Dipole sum rules for the m = 1 state of planar hydrogen with flux 1/3, and the bounds that they give

In atomic units and the continuum, H = −½∇² − 1/r in the plane, with an Aharonov–Bohm flux at the origin that shifts each angular momentum m to m + 1/3 (with solutions regular there), and ψ is its nodeless state with m = 1, of energy E = −18/121. The operator W = x + iy raises its angular momentum by 1. Let w be the weights of the normalized Wψ on the levels of H, continuum included, and ω their energies above E, in units of 2|E|. From the sums t_k = Σw/ωᵏ, bound X = Σww′/(ω + ω′), this channel's dispersion sum for two such systems; and the weight w₁ of the lowest line. Bounds are rounded outwards. Widths are taken from the printed bounds; other table entries, intermediate steps and diagnostics use unrounded values.

With s = 6r/11, the reduced radial function of Wψ is g = s^(17/6) e⁻ˢ, with the moments ⟨s⁻²⟩ = 18/119, ⟨s⁻¹⟩ = 6/17, ⟨s⟩ = 10/3, ⟨s²⟩ = 115/9 and ⟨s³⟩ = 1495/27. In its channel, K = (H − E)/(2|E|) acts as K sʲg = [(j + 1)sʲ⁻¹ − ½j(j + 14/3)sʲ⁻²]g. Its lowest levels are ω₁ = ½(1 − (11/17)²) = 84/289 and ω₂ = ½(1 − (11/23)²) = 204/529, and the continuum starts at ½. Since Kg = g/s, t₋₁ = 6/17 and t₋₂ = 18/119.

Inverse powers stay polynomial (Dalgarno–Lewis). Matching from the top power down gives K⁻¹g = (17/12 + s/2)g, K⁻²g = (1547/432 + 91s/72 + s²/6)g and K⁻³g = (164237/15552 + 9661s/2592 + 251s²/432 + s³/24)g. So t₁ = 17/12 + 5/3 = 37/12, t₂ = ‖K⁻¹g‖²/‖g‖² = 289/144 + 85/18 + 115/36 = 1429/144, and likewise t₃ = 56533/1728, t₄ = 252109/2304 and t₅ = 275687951/746496. All sums to t₁₈ take 25 ms in exact arithmetic. They are moments in u = 1/ω, which lies between 0 and 289/84. Gauss's rule with k free nodes matches 2k moments, and Radau's, with one more node fixed, matches 2k + 1. If a function's next derivative keeps one sign, so does the error of either.

For X, the kernel uu′/(u + u′) has negative even derivatives in each variable, so Gauss's rule for w is too high. That for wω, with the kernel u²u′²/(u + u′), is too low. One node each gives 1/(2t₋₁) = 17/12 ≤ X ≤ t₁/2 = 37/24. Two nodes for w are the roots of 23/4 − 61u/12 + u², with 0.1786 at 1.699 and 0.8214 at 3.384. So X ≤ 0.1786²×0.84951 + 2×0.1786×0.8214×1.1311 + 0.8214²×1.6922 ≈ 1.501. For wω they are 0.0921 at 1.417 and 0.2609 at 3.333.
k | last sum used | lower | upper | width/X
1 | t₁ | 1.41 | 1.55 | 9.3%
2 | t₃ | 1.4978 | 1.5007 | 0.19%
3 | t₅ | 1.499855 | 1.499927 | 0.0048%
4 | t₇ | 1.4999069 | 1.4999090 | 0.00014%
5 | t₉ | 1.499908373 | 1.499908458 | 5.7×10⁻⁶%
The closed-form spectrum gives X = 1.49991 to six digits (uncertified).

Under the weights w, u has mean 37/12 and variance 1429/144 − (37/12)² = 5/12. Cantelli's inequality limits the line at u₁ = 289/84 to w₁ ≤ (5/12)/(5/12 + (5/14)²) = 49/64 ≈ 0.7657. Every other state has u ≤ u₂ = 529/204, where u(u − u₂) ≤ 0. So w₁ ≥ (t₂ − u₂t₁)/(u₁(u₁ − u₂)) = (295/153)/(10285/3528) = 23128/34969 ≈ 0.6613. Higher rungs use the best p(u)² of degree 2k from above, and u(u − u₂)p(u)² from below.
k | last sum used | lower | upper | width/w₁
1 | t₂ | 0.661 | 0.766 | 14%
2 | t₄ | 0.7268 | 0.7353 | 1.2%
3 | t₆ | 0.73066 | 0.73145 | 0.11%
4 | t₈ | 0.730953 | 0.731023 | 0.0096%
5 | t₁₀ | 0.7309750 | 0.7309808 | 0.00079%
6 | t₁₂ | 0.73097662 | 0.73097710 | 6.6×10⁻⁵%
The closed-form spectrum gives w₁ = 0.730977 to six digits (uncertified).